Inner projections for Hooke's atom

Two electrons in ℝ³ have H = ½(p₁² + p₂² + r₁² + r₂²) + V in oscillator units, with V = 0.8/r at distance r. In atomic units that is ω = 25/16. E is the second level with relative angular momentum 4 (a singlet) and an unexcited centre of mass.

Bounds are rounded outwards (lower ones down, upper ones up). Gaps come from the printed numbers.

Write the state as f(r) times the free r⁴ exp(−r²/4). On f, H = 7 + K + V, and means ⟨…⟩ have the weight r¹⁰ exp(−r²/2). Here Krᵏ = k rᵏ − k(k + 9) rᵏ⁻², so Kr = −10/r + r and Kr² = −22 + 2r². Its levels are 0, 2, 4, 6, … ⟨Krᵏ⟩ = 0 and ⟨r⟩ = μ = (256/63)√(2/π) ≈ 3.242198 give ⟨r⁻¹⟩ = (1/10)μ, ⟨r²⟩ = 11, ⟨r³⟩ = 12μ, ⟨r⁴⟩ = 143 and ⟨r⁵⟩ = 168μ.

Schwarz's inequality gives V ≥ |g⟩⟨g|/⟨g²/V⟩ for any g. Choosing g = (K − ε)f makes this weaker repulsion solvable: it lifts as many of K's levels above ε as the quadratic form G = ⟨fg⟩ + ⟨g²/V⟩ has negative directions. Try f = 1 − (1/11)r², with Kf = 2 − (2/11)r² and 1/V = r/0.8:
⟨f²⟩ = ⟨1 − (2/11)r² + (1/121)r⁴⟩ = 1 − 2 + 13/11 = 2/11
⟨rf²⟩ = ⟨r − (2/11)r³ + (1/121)r⁵⟩ = μ − (24/11)μ + (168/121)μ = (25/121)μ.
So G ≈ 0.83734(ε − 2)² − 0.18182(ε − 2), negative from 2.000 to 2.217. Hence E − 7 ≥ 2.217.

At ε = 2.245, one of two levels must be lifted:
f = 1 + 0.181r − 0.143r²
g = −1.81/r + 0.901 − 0.225345r + 0.035035r²
⟨fg⟩ ≈ −0.0726723
⟨g²/V⟩ ≈ 0.0726140.
G ≈ −0.0000583 < 0, so E − 7 ≥ 2.245. Bazley's projection on 2, 3, 4, 8 and 16 of K's eigenfunctions gives 2.227, 2.2420, 2.2448, 2.246190 and 2.2462746.

Building f from the first n of 1, r, r², …, with Rayleigh–Ritz in the same, encloses E − 7. Gaps are relative to V's shift of this level, about 0.246.
n | lower | upper | gap | time
3 | 2.2452 | 2.2464 | 0.49% | 10 ms
4 | 2.2462727 | 2.2462792 | 0.0026% | 10 ms
6 | 2.2462789119 | 2.2462789146 | 1.1×10⁻⁶% | 20 ms
So 9.2462789119 ≤ E ≤ 9.2462789146.